Proving the ground-state spin of a ring of 8 sites as a site energy varies

The eight sites have one orbital each, and the eight bonds are 1–2–…–8 and 1–8. The Hamiltonian is H = −t Σ hᵢⱼ + U Σ nᵢ↑nᵢ↓, where hᵢⱼ = Σσ (c†ᵢσ cⱼσ + h.c.) hops along a bond. Here t = 1 and U = 6, so energies are in units of t.

Let H(λ) be this Hamiltonian with the energy of sites 1, 2, 3 and 4 lowered by λ. E(S) is the finite model's lowest energy with four electrons and total spin S. Which spin is lowest at each point of 1.5 ≤ λ ≤ 4?

Lower bounds are rounded down, intervals where the spin is proved are rounded inwards, and those that contain a crossing outwards. Percentages come from the printed intervals.

Values on a grid prove nothing in between, but each E is a minimum of functions linear in λ, and so is concave. It therefore lies above the chord through any two lower bounds, between their points, and below the straight line ⟨H(λ)⟩ of any one trial state, whose slope is that state's occupation of the shifted sites, with a minus sign. The lower bounds below come from verified Cholesky factorizations (the numbers of multiplets are 336 for S = 0 and 378 for S = 1; 0.3 s in all), and the lines from the lowest state at each point, rounded upwards.

λ | E(0) ≥ | line above E(0) | E(1) ≥ | line above E(1) | other spins ≥
1.5 | −9.1849 | −5.0788 − 2.7373λ | −9.3232 | −5.2847 − 2.6923λ | −8.4346
2 | −10.6321 | −4.0808 − 3.2756λ | −10.7142 | −4.9664 − 2.8738λ | −9.8065
2.2 | −11.3009 | −3.8044 − 3.4074λ | −11.2973 | −4.7848 − 2.9601λ | −10.3666
2.5 | −12.3468 | −3.456 − 3.5562λ | −12.2098 | −4.3757 − 3.1336λ | −11.2158
4 | −17.9611 | −2.5499 − 3.8527λ | −17.5801 | −2.2673 − 3.8281λ | −16.5396

The lines above E(0) from λ = 2.5 and 4 meet at λ ≈ 3.055987, at a height of −14.3237. The nearest rival chord, under E(1), is at −14.2003 there and clears both ends too, so S = 0 on that whole interval. Between λ = 2 and 2.2, the chord under E(0) minus the line −4.9664 − 2.8738λ above E(1) goes from 0.0819 to −0.01214, which gives S = 1 from 2 up to 2.174. Between λ = 2.2 and 2, the chord under E(1) minus the line −3.8044 − 3.4074λ above E(0) goes from 0.00338 to −0.0950, which gives S = 0 from 2.2 down to 2.1932. The points were chosen one at a time, each near the middle of a long stretch that was still open. Using every interval's chords and the lines from its two ends, they decide this much:

point added | proved | share of the range left open
1.5 and 4 | S = 1 on (1.5, 1.66); S = 0 on (3.31, 4) | 66%
2.5 | S = 1 on (1.5, 1.79); S = 0 on (2.3, 4) | 20%
2 | S = 1 on (1.5, 2.14); S = 0 on (2.26, 4) | 4.8%
2.2 | S = 1 on (1.5, 2.1898); S = 0 on (2.1932, 4) | 0.14%

The triplet and the singlet cross somewhere in 2.1898 ≤ λ ≤ 2.1932. At λ = 2.2 their lines' slopes are −2.9601 and −3.4074, so raising λ favours the singlet.